Three qubits on a chain with ZZ coupling, and one mode with rotating-wave coupling

With Pauli matrices X, Y, Z and an untruncated oscillator a, in units of a's quantum,
H = 0.5(Z₁ + Z₂ + Z₃) + 0.5(Z₁Z₂ + Z₂Z₃) + a†a + [(0.5(X₁ + X₂ + X₃) − 0.5i(Y₁ + Y₂ + Y₃))a† + h.c.].
Bound the ground energy E from below, by sums of squares and by constraints on the ground state's moments.

Bounds are rounded outwards (lower ones down, upper ones up). Gaps and percentages come from the printed numbers.

H is real and commutes with Z₁Z₂Z₃(−1)^(a†a) and the relabelling (3 → 1, 1 → 3). A Ritz state with up to 3 quanta gives E ≤ −2.87619, which is S ≈ 1.38 below the uncoupled level at −1.500. Dropping the square A†A with A = 0.5(X₁ + X₂ + X₃) − 0.5i(Y₁ + Y₂ + Y₃) + a leaves −1.5 − 0.5(X₁X₂ + Y₁Y₂ − Z₁Z₂ + X₁X₃ + Y₁Y₃ + X₂X₃ + Y₂Y₃ − Z₂Z₃), so E ≥ −3.9143, a gap of 0.75 S.

Any other squares A†A may be dropped too, if what remains acts on the qubits alone. Letting A combine a, a† and qubit operators of the same symmetry gives −3.2166, closing 67% of that gap. Further terms in A, the best pair first, with the runners-up in brackets:
Z₂a and Z₂a†: −3.0072, 87% closed (in their place, the pair with Z₁Z₃a would reach about −3.1647 and that with X₁Z₂X₃a −3.1867).
Z₁Z₃a and Z₁Z₃a†: −2.9174, 96% closed (in their place, the pair with Z₁Z₂Z₃a would reach about −2.9174 and that with X₁X₃a −2.9465).
(Z₁Z₂a + Z₂Z₃a) and (Z₁Z₂a† + Z₂Z₃a†): −2.87642, 99.98% closed (in their place, the pair with (Z₁a + Z₃a) would reach about −2.87642 and that with Z₁Z₂Z₃a −2.91684).

Pruned and rounded, such a certificate is H = R + Σ Qᵢⱼvᵢ†vⱼ, with Q positive semidefinite and given by its lower triangle:
v = (X₁ + X₃, X₂, X₁Z₂ + Z₂X₃, i(Y₁Z₂ + Z₂Y₃), Z₁X₂ + X₂Z₃, i(Z₁Y₂ + Y₂Z₃), a, a†, Z₂a, Z₂a†),
Q = [0.113; 0.203, 0.382; 0.003, −0.029, 0.162; 0.083, 0.193, −0.184, 0.281; −0.036, −0.056, −0.046, 0.026, 0.026; −0.126, −0.245, 0.062, −0.171, 0.022, 0.172; 0.135, 0.25, −0.005, 0.112, −0.041, −0.157, 0.168; 0.135, 0.25, −0.005, 0.112, −0.041, −0.157, 0.166, 0.168; −0.116, −0.265, 0.249, −0.379, −0.034, 0.234, −0.155, −0.155, 0.516; 0.126, 0.235, −0.019, 0.121, −0.034, −0.152, 0.155, 0.155, −0.166, 0.148].
Expanding reproduces H's terms with oscillators, for example:
X₁a: 0.135 + 0.135 + 0.249 − 0.019 = 0.5
iY₁a: 0.379 + 0.121 = 0.5
X₂a: 0.25 + 0.25 = 0.5
iY₂a: 0.265 + 0.235 = 0.5
a†a: 0.168 + 0.168 + 0.516 + 0.148 = 1
X₁Z₂a: −0.116 + 0.126 − 0.005 − 0.005 = 0
iY₁Z₂a: −0.112 + 0.112 = 0
Z₁X₂a: −0.041 − 0.041 + 0.234 − 0.152 = 0
iZ₁Y₂a: 0.034 − 0.034 + 0.157 − 0.157 = 0
a²: 0.166 − 0.166 = 0
What remains is R = −2.206 + 0.244(Z₁ + Z₃) + 0.266Z₂ − 0.064(X₁X₂ + X₂X₃) − 0.042(Y₁Y₂ + Y₂Y₃) + 0.176(Z₁Z₂ + Z₂Z₃) − 0.55X₁X₃ − 0.562Y₁Y₃ − 0.396Z₁Z₃ − 0.052(X₁X₂Z₃ + Y₁Y₂Z₃ + Z₁X₂X₃ + Z₁Y₂Y₃) − 0.012X₁Z₂X₃ + 0.088Z₁Z₂Z₃, whose lowest eigenvalue gives E ≥ −3.096. This short version closes 79% of the first gap.

Allowing every A that is linear in the oscillator is the same as minimizing ⟨H⟩ over moments of degree 2 with all ⟨A†A⟩ ≥ 0, and gives −2.87642. An eigenstate also has ⟨[H, O]⟩ = 0.
A ground state has ⟨O†[H, O]⟩ ≥ 0 as well, since O cannot lower its energy. One case limits the fourth moment:
O = a²: ⟨X₁a†²a + X₂a†²a + X₃a†²a − i(Y₁a†²a + Y₂a†²a + Y₃a†²a) + 2a†²a²⟩ ≤ 0.

With O running over the products whose commutator fits the degree, and ⟨Oᵢ†[H, Oⱼ]⟩ a positive matrix, these constraints leave the bound at −2.87642, a gap of 1.7e-4 S, both at degree 2 (67 moments, 70 ms) and at degree 4 (161 moments, 1 s). The solver was too inaccurate to tell whether they give more. The solver's residuals are bounded with the ground state's ‖aᵏψ‖ ≤ 3ᵏ, which follows from taking those powers for O.

With ⟨H⟩ held below the Ritz bound, the squares and commutators of degree 4, with the limits on fourth moments, enclose these moments of the equal mixture of ground states:
moment | optimum with squares of degree 2 (uncertified) | proved
⟨Z₁⟩ | −0.190 | [−0.194, −0.186]
⟨Z₂⟩ | −0.123 | [−0.125, −0.121]
⟨Z₁Z₂⟩ | −0.160 | [−0.162, −0.158]
⟨X₁a⟩ | −0.710 | [−0.72, −0.70]
⟨iY₁a⟩ | −0.710 | [−0.72, −0.70]
⟨X₂a⟩ | −0.711 | [−0.72, −0.70]
⟨iY₂a⟩ | −0.711 | [−0.72, −0.70]
⟨a²⟩ | within 1e-4 of 0 | [−0.02, 0.02]
⟨a†a⟩ | 1.796 | [1.75, 1.84]